Metropolis dynamics of binary sequences without 101 or 111

Each site of an infinite chain holds 0 or 1. There may be no string 101 and no string 111. A configuration's weight has a factor 1/2 for each 1. Each site flips at the rate min(1, new weight/old weight). Bound the generator's gap Δ in equilibrium.

All bounds are rounded outwards (lower ones down, upper ones up). The percentage width comes from the printed bounds, as does the percentage after “at least”, which is rounded down.

Minus the generator is H = Σhᵢ, where hᵢ flips site i (the dot), and is a projector times the sum g of its two rates:
context | 0 → 1 | 1 → 0 | g
00·00 00·10 01·00 | 1/2 | 1 | 3/2
Elsewhere its value is forced.
The moves connect all fillings of 3 or more sites, so only constants are invariant.

Path coupling gives Δ ≥ κ if a one-site difference between two copies always heals faster, by κ, than it spreads. It spreads to a neighbour at the difference of that neighbour's two flip rates. The worst contexts, one for each net rate:
context | healing rate | spreading rates at offsets −2,−1,1,2 | net
1000·0001 | 3/2 | 0, 0, 0, 0 | 3/2
0000·0001 | 3/2 | 1/2, 0, 0, 0 | 1
0000·0000 | 3/2 | 1/2, 0, 0, 1/2 | 1/2
So Δ ≥ 1/2.

On 2 free sites (in parentheses) between fixed ones, the nonzero blocks of H are
00(00,01,10,11)00: [[2,−1,−1,0], [−2,3,0,−1], [−2,0,3,−1], [0,−2,−2,4]]/2, eigenvalues 0, 3/2 (×2), 3
00(00,10)01 (and 5 more with this spectrum): [[1,−1], [−2,2]]/2, eigenvalues 0, 3/2

On 3 free sites, the nonzero blocks of H are
00(000,001,010,011,100,110)00: [[3,−1,−1,0,−1,0], [−2,3,0,−1,0,0], [−2,0,4,−1,0,−1], [0,−2,−2,4,0,0], [−2,0,0,0,3,−1], [0,0,−2,0,−2,4]]/2, eigenvalues 0, 1, 3/2, 2, 5/2, …
00(000,010,100,110)01 (and 1 more with this spectrum): [[2,−1,−1,0], [−2,3,0,−1], [−2,0,3,−1], [0,−2,−2,4]]/2, eigenvalues 0, 3/2 (×2), 3
00(000,001,100)10 (and 2 more with this spectrum): [[2,−1,−1], [−2,2,0], [−2,0,2]]/2, eigenvalues 0, 1, 2
00(000,100)11 (and 6 more with this spectrum): [[1,−1], [−2,2]]/2, eigenvalues 0, 3/2

A short certificate, checked exactly, is M = (1/2){h₁,h₂} + (1/2){h₂,h₃} + {h₁,h₃} + (1/2)h₁ + (1/2)h₃ ≥ 0, with h² = (3/2)h. The anticommutators have total weight 1 at each distance up to 2, as in H², and farther terms commute and have products ≥ 0. So the translates of M add up to at most H² − (1/2)H, and Δ ≥ 1/2.

The transfer matrix on 00, 01, 10, 11 is [[2,1,0,0], [0,0,2,1], [2,0,0,0], [0,0,2,0]]/2. From (2x² + 1)(2x² − 2x − 1) = 0 its top eigenvalue is (1 + √3)/2, with left vector (1, 0.3660, 0.3660, 0.1340) and right (1, 0.7321, 0.7321, 0.5359). Unrounded, these give P(000) = 0.455, P(001) = 0.167, P(010) = 0.122, P(011) = 0.0447, P(100) = 0.167, P(110) = 0.0447, which add up to 1 before rounding.

Upper bounds. A test function Σₓe^(ikx)uₓ gives Δ ≤ f/S, its Dirichlet form over its variance, per site. Below, [w] is 1 where the string w occurs and 0 elsewhere. For u = [0] at k = π/2, f sums probability × rate × |change|² over one direction of each move that contributes: (1→0) 0.21132 × 1 × 1. S is the Fourier sum of the covariances at all distances, and both come from unrounded values. The best few distinct bounds from each length of string, with k the best multiple of π/2 or π/3 for each u:
u | mean | covariance at distance 0, 1, … | k | S | f | Δ ≤
[0] | 0.789 | 0.167, 0, −0.0447 | π/2 | 0.28868 | 0.21132 | 0.733
[00] | 0.622 | 0.235, 0.0684, −0.0536 | π/2 | 0.383 | 0.333 | 0.870
[01] | 0.167 | 0.139, −0.0278, −0.0278 | π/2 | 0.21651 | 0.21132 | 0.977
[000] | 0.455 | 0.248, 0.126, 0.0367 | π/3 | 0.417 | 0.577 | 1.39
[001] | 0.167 | 0.139, −0.0278, −0.0278 | π/2 | 0.21651 | 0.21132 | 0.977
[0010] | 0.122 | 0.107, −0.0149, −0.0149, 0.00905 | 2π/3 | 0.1518 | 0.2113 | 1.40
Optimizing u on 3, 4, 5, 7, 9 sites (2, 3, 6, 15, 40 parameters, 0.08 s) gives Δ ≤ 0.733, 0.733, 0.719224, 0.719224, 0.719224 at k = π/2.

Lower bounds. Let εₘ be the least nonzero level of m consecutive terms with the worst fixed boundary. Terms more than 2 apart commute, so their products are ≥ 0, and ‖h‖ ≤ 3/2. Squaring the block and adding its translates, as Knabe did, then gives Δ ≥ (mεₘ − 2² × 3/2)/(m − 2). Gosset and Mozgunov's weights j(m + 1 − j) on the terms give (275/252)(ε₉ − 369/550) at m = 9. More flexibly, a semidefinite program makes Σᵢⱼhᵢhⱼ/(m − |i − j|) − γΣhᵢ/m + Y⊗1 − 1⊗Y ≥ 0 on the block, where Y acts on the excited states of m − 1 terms, within each class of strings that they connect. Over all translates Y cancels and only distant products are missing, so H² ≥ γH and Δ ≥ γ.
m | largest matrix | εₘ ≥ | that boundary | Knabe | Gosset–Mozgunov | unknowns in Y | γ | seconds
3 | 6 | 1 | 00…00 | none | none | 12 | 0.499 | 0.06
4 | 9 | 1 | 00…00 | none | none | 43 | 0.499 | 0.09
5 | 15 | 0.8819 | 00…00 | none | none | 130 | 0.703 | 0.1
6 | 25 | 0.8819 | 00…00 | none | none | 371 | 0.703 | 0.2
7 | 40 | 0.8285 | 00…00 | none | none | 1020 | 0.719223 | 0.5
8 | 64 | 0.8285 | 00…00 | 0.104 | 0.0327 | – | not run | 0.03
9 | 104 | 0.7978 | 00…00 | 0.1686 | 0.138 | – | not run | 0.04

What mattered at m = 7. Each version of that inequality is limited by a worst block state (uncertified), whose products at distance 0, 1, … add up to about the best γ, in units of its energy. With Y = 0 it has 15, ≈0, 35, ≈0, 35, ≈0, 15% of its energy on successive terms (averaged over degenerate states), whereas Y forces equal shares.
version | % of its energy in the leading contexts | products by distance | γ
Y = 0 | 00·00: 54, 00·10: 23, 01·00: 23 | 1.500, ≈0, −0.953, ≈0, 0.031, ≈0, ≈0 | 0.578
no products beyond distance 2 | 00·00: 58, 00·10: 21, 01·00: 21 | 1.500, ≈0, −0.896 | 0.603
full | 00·00: 58, 00·10: 21, 01·00: 21 | 1.500, ≈0, −0.813, ≈0, 0.032, ≈0, ≈0 | 0.719223

So 0.719223 ≤ Δ ≤ 0.719224, a width of under 0.001% of the upper bound. The level ε₉ exceeds Δ by at least 10%.